Casimir bounds for Fe₆ as a 6-site fragment of the face-centred cubic lattice

All 6 sites are Fe³⁺ (s = 5/2). H = Σ J Sᵢ·Sⱼ over 7 bonds (model values, cm⁻¹):
J = 30 on 1–5, 1–6, 2–3, 3–4, 3–5, 4–6, 5–6
Bound E₀, the lowest of its 46,656 energies, by splitting H into solvable pieces.

Bounds are rounded outwards (lower ones down, upper ones up). Gaps, the slack and its shares come from the printed numbers.

If H is a sum of pieces, E₀ is at least the sum of their lowest eigenvalues. S(A) sums the spins on the sites A, so S(A)² = Σ s(s+1) + 2Σ Sᵢ·Sⱼ. Two such spins of sizes a and b, coupled to c (written a ⊗ b → c), have S(A)·S(B) = [c(c+1) − a(a+1) − b(b+1)]/2.

Minimizing each bond, E₀ ≥ −7×30×(5/2)×(5/2 + 1) = −1837.5. That would need S₃·S(2,4,5) = −3×8.75 = −26.25, below its minimum −21.25.

A star is a site with some of its neighbours. A linear program shares the couplings among stars:
  30 S₃·S(2,4,5) ≥ −30×(5/2)×(15/2 + 1) = −637.5
  30 S₅·S(1,6) ≥ −30×(5/2)×(5 + 1) = −450
  30 S₆·S(1,4) ≥ −30×(5/2)×(5 + 1) = −450
So E₀ ≥ −637.5 − 450 − 450 = −1537.5. No weights do better: ⟨Sᵢ·Sⱼ⟩ = −8.75 on 1–5, 2–3, 4–6; −6.25 on 1–6, 3–4, 3–5, 5–6 obeys all such inequalities at this energy. But it makes S(1,5,6)² = 26.25 + 2×(−8.75 − 2×6.25) = −16.25, below its minimum 0.75.

Adding triangles:
  15 S(1,5,6)² ≥ 15×(1/2)×(3/2) = 11.25
  30 S₃·S(2,5) ≥ −30×(5/2)×(5 + 1) = −450
  30 S₄·S(3,6) ≥ −30×(5/2)×(5 + 1) = −450
Subtract the squares' s(s+1) terms, 45×8.75 = 393.75. So E₀ ≥ 11.25 − 450 − 450 − 393.75 = −1282.5. Bicliques such as S(3,6)·S(4,5) gain nothing.

S(A)², S(B)² and S(A)·S(B) commute, so mixed pieces are solvable too, bonded or not:
  30 S₃·S(2,4,5) ≥ −30×(5/2)×(15/2 + 1) = −637.5
  30 S₆·S(1,4,5) + 7 S(1,4,5)² is least at 5/2 ⊗ 9/2 → 2: 30×(−13.75) + 7×24.75 = −239.25
  −14 S₄·S(1,5) + 8 S(1,5)² is least at 5/2 ⊗ 2 → 9/2: −14×5 + 8×6 = −22
Pairs in several pieces get their full J: 14 − 14 = 0 on 1–4, 4–5; 16 + 14 = 30 on 1–5. Subtract the squares' s(s+1) terms, 37×8.75 = 323.75. So E₀ ≥ −637.5 − 239.25 − 22 − 323.75 = −1222.5.

Any state's mean energy bounds E₀ from above. A collinear state with 2, 4, 5 down frustrates 1–6 and gives −6×187.5 + 187.5 = −937.5. In a coupled state Sᵢ acts as gᵢS(A) (projection theorem), with g = 1 at first. Joining A to B adds the energy K times the product S(A)·S(B), where K = Σ J gᵢgⱼ over the bonds between them:
  Align S(2,4,5) to 15/2: g = 1/3.
  S(2,4,5) with S₃, 15/2 ⊗ 5/2 → 5: product (30 − 63.75 − 8.75)/2 = −21.25, K = 3×30×(1/3) = 30, energy −637.5; g scales by (63.75 − 21.25)/30 = 17/12 and −5/12.
  S₁ with S(2,3,4,5), 5/2 ⊗ 5 → 9/2: product (24.75 − 8.75 − 30)/2 = −7, K = 30×(17/36) = 85/6, energy −595/6; g scales by (8.75 − 7)/24.75 = 7/99 and 92/99.
  S(1…5) with S₆, 9/2 ⊗ 5/2 → 2: product (6 − 24.75 − 8.75)/2 = −13.75, K = 30×(7/99) + 2×30×(391/891) = 8450/297, energy −21125/54.
So E₀ ≤ −637.5 − 595/6 − 21125/54 = −60905/54, with S = 2.

method | certified E₀ | relative gap to −1172.8
7 bonds | ≥ −1837.5 | 57%
+ 14 stars | ≥ −1537.5 | 31%
+ 1 triangle | ≥ −1282.5 | 9.4%
+ 1 biclique | ≥ −1282.5 | 9.4%
3 pieces as above | ≥ −1222.5 | 4.2%
best mixed pieces found (<0.1 s) | ≥ −1222.2 | 4.2%
SDP, ⟨O†O⟩ ≥ 0 for O linear in the spins (15 moments, <0.1 s) | ≥ −1409.9 | 20%
SDP, O quadratic (135 moments, <0.1 s) | ≥ −1179.4 | 0.56%
collinear | ≤ −937.5 | 20%
coupled | ≤ −1127.8 | 3.8%
diagonalization (blocks ≤ 609, 0.5 s) | −1172.9 to −1172.8 | 0

Uncertified ⟨Sᵢ·Sⱼ⟩ in the ground state (coupled state in brackets): −4.82 (−3.31) on 1–5, −2.00 (−0.97) on 1–6, −7.27 (−7.08) on 2–3, −6.72 (−7.08) on 3–4, −6.52 (−7.08) on 3–5, −7.14 (−6.03) on 4–6, −4.63 (−6.03) on 5–6. The last split's slack, −1172.8 + 1222.5 = 49.7, divides among its pieces by how far their means in that state (from unrounded correlations) exceed their minima:
piece | mean | minimum | share
30 S₃·S(2,4,5) | −615 | −637.5 | 45%
−14 S₄·S(1,5) + 8 S(1,5)² | −3.4 | −22 | 37%
30 S₆·S(1,4,5) + 7 S(1,4,5)² | −230.8 | −239.25 | 17%
Rounding makes the shares total 99%.

Diagonalization finds S = 2 for the ground state. It puts other total spins, led by 3, above −1170.6, so at least 2.2 cm⁻¹ higher.